100 bosons on Haldane's sphere at 2l = 19 with Coulomb repulsion

N = 100 bosons share the 20 orbitals of one Landau level on a sphere, a finite shell with l = 19/2. That is one flux quantum above the value 2l = (1/5) N − 2 of the Read–Rezayi ν = 5 state. With n_m the number of pairs of angular momentum 2l − m (m even), and Haldane's pseudopotentials V_m as coefficients,
H = 0.9294 n₀ + 0.3578 n₂ + 0.2682 n₄ + 0.2278 n₆ + 0.2046 n₈ + 0.1897 n₁₀ + 0.1798 n₁₂ + 0.1732 n₁₄ + 0.169 n₁₆ + 0.1668 n₁₈.
These are the rounded values for 1/r (in units of e²/εℓ) in the n = 0 Landau level, with r the chord in magnetic lengths ℓ and radius √(19/2). There is no neutralizing background. Bound the ground-state energy E.

Bounds are rounded outwards (lower ones down, upper ones up), and the certificate's constant down. Gaps come from the printed numbers.

The 10 numbers n_m ≥ 0 sum to 4950. Spread evenly over the pair states they give 1834.57, the mean energy of all 4.9×10²¹ states. The occupations 9 0 0 0 29 0 0 0 0 0 0 40 0 0 0 0 0 0 22 0 of the L_z orbitals give E ≤ 1618.93. An unrestricted condensate (0.3 s) gives E ≤ 1625.74. Gaps to the best upper bound are given as shares of the 215.64 gained below that mean.

Minimizing ⟨H⟩ over mean n_m, under conditions that every state obeys, bounds E from below. The rank-k density multipole has the square G_k = 100 + 2 Σ R_k(m) n_m ≥ 0, where the 6j symbol in R_k(m) = 20(−1)^m{19/2 19/2 19−m; 19/2 19/2 k} makes it a polynomial in x = (19 − m)(20 − m)/199.5 − 1: R₁ = x, R₂ = (399 x² + 2 x − 133)/264.
With G₁ alone, the minimum 1181.00 has n₄ ≈ 1321.55 and n₆ ≈ 3628.45, where R₁ ≈ 0.203, −0.088 and G₁ = 0. Dually, with rounded multipliers, every V_m ≥ 0.2399 + 0.1390 R₁, and Σ R_k n_m ≥ −50, so E ≥ 4950·0.2399 − 50·0.1390 ≥ 1180.55.
With G₁ and G₂ alone, the minimum 1309.02 has n₂ ≈ 1156.49, n₄ ≈ 2588.56 and n₁₈ ≈ 1204.95, where R₂ ≈ −0.069, −0.440, 0.970 and G₁ = G₂ = 0. Dually, again with rounded multipliers, every V_m ≥ 0.2670 + 0.1804 R₁ + 0.0807 R₂, so E ≥ 4950·0.2670 − 50·0.2611 ≥ 1308.59.
With G₁, …, G₃ alone, the minimum 1420.70 has n₀ ≈ 115.95, n₂ ≈ 2383.82, n₁₀ ≈ 1965.55 and n₁₂ ≈ 484.69, where R₃ ≈ 0.547, −0.425, 0.418, 0.159 and G₁ = G₂ = G₃ = 0.
With G₁, …, G₄ alone, the minimum 1542.09 has n₀ ≈ 396.44, n₂ ≈ 1722.34, n₈ ≈ 2160.79, n₁₀ ≈ 151.16 and n₁₈ ≈ 519.27, where R₄ ≈ 0.365, −0.383, 0.024, −0.354, 0.900 and G₁ = G₂ = G₃ = G₄ = 0.
Each row gives the bound, and the multipole that its minimum violates most, both from unrounded n_m.
conditions | E ≥ | gap | worst multipole | time
G_k, k ≤ 1 | 1181.00 | 203% | G₂ = −4639 | <1 ms
G_k, k ≤ 2 | 1309.02 | 144% | G₃ = −4702 | <1 ms
G_k, k ≤ 3 | 1420.70 | 92% | G₄ = −3430 | <1 ms
G_k, k ≤ 4 | 1542.09 | 36% | G₅ = −2401 | 1 ms
G_k, k ≤ 5 | 1576.52 | 20% | G₆ = −472 | 1 ms
G_k, k ≤ 6 | 1578.41 | 19% | G₉ = −161 | 2 ms
G_k, k ≤ 8 | 1578.41 | 19% | G₉ = −161 | 2 ms
G_k, k ≤ 10 | 1578.44 | 19% | all ≥ 0 | 3 ms
Onsager's choice, subtracting the potential's own multipole expansion, gives 1557.36 (gap 29%).

A rounded certificate for the full linear program subtracts
0.1513 G₁ + 0.1249 G₂ + 0.0883 G₃ + 0.0499 G₄ + 0.0201 G₅ + 0.0044 G₆ + 0.0003 G₉ + 0.0001 G₁₀
from H, leaving the constant −43.930000 and pair energies ≥ 0.327554. So E ≥ 4950·0.327554 − 43.930000 ≥ 1577.46. The best trial state's excess of 41.47 over that sits, by unrounded values, in G₁ (24%), G₂ (23%), G₃ (20%), G₄ (15%), n₄ (7%) and G₅ (6%), with the other 5% in smaller terms. The unrounded certificate, which isn't printed, proves the stronger 1578.44.

In all, 1578.44 ≤ E ≤ 1618.93, with the lower bound from the unrounded certificate.

The mean n_m at each optimum, and the structure factor from all the unrounded n_m (uncertified):
m | x | spread evenly | linear program | best trial
0 | 0.90 | 919.29 | 490.50 | 566.59
2 | 0.53 | 825.00 | 1378.60 | 1188.37
4 | 0.20 | 730.71 | 0 | 428.57
6 | −0.09 | 636.43 | 1474.72 | 762.70
8 | −0.34 | 542.14 | 281.39 | 891.31
10 | −0.55 | 447.86 | 85.32 | 131.15
12 | −0.72 | 353.57 | 942.10 | 289.74
14 | −0.85 | 259.29 | 86.47 | 534.40
16 | −0.94 | 165.00 | 31.39 | 151.50
18 | −0.99 | 70.71 | 179.51 | 5.66
G_k/100 for k = 1, …, 12, linear program: 0, 0, 0, 0, 0, 0, 11.32, 26.39, 0, 0, 2.16, 1.93.
Best trial: 0.66, 0.77, 0.93, 1.27, 1.15, 1.71, 16.80, 6.34, 5.34, 8.20, 3.25, 3.17.

Adding ⟨H⟩ ≤ 1618.93 and extremizing each quantity proves that every ground state has 490.50 ≤ ⟨n₀⟩ ≤ 603.45, 718.67 ≤ ⟨n₂⟩ ≤ 1436.89, ⟨G₇⟩ ≤ 2300.92 and G₁ ≤ 267.5. As L(L + 1) = 99.75 G₁, its angular momentum is L ≤ 162, out of a possible 950.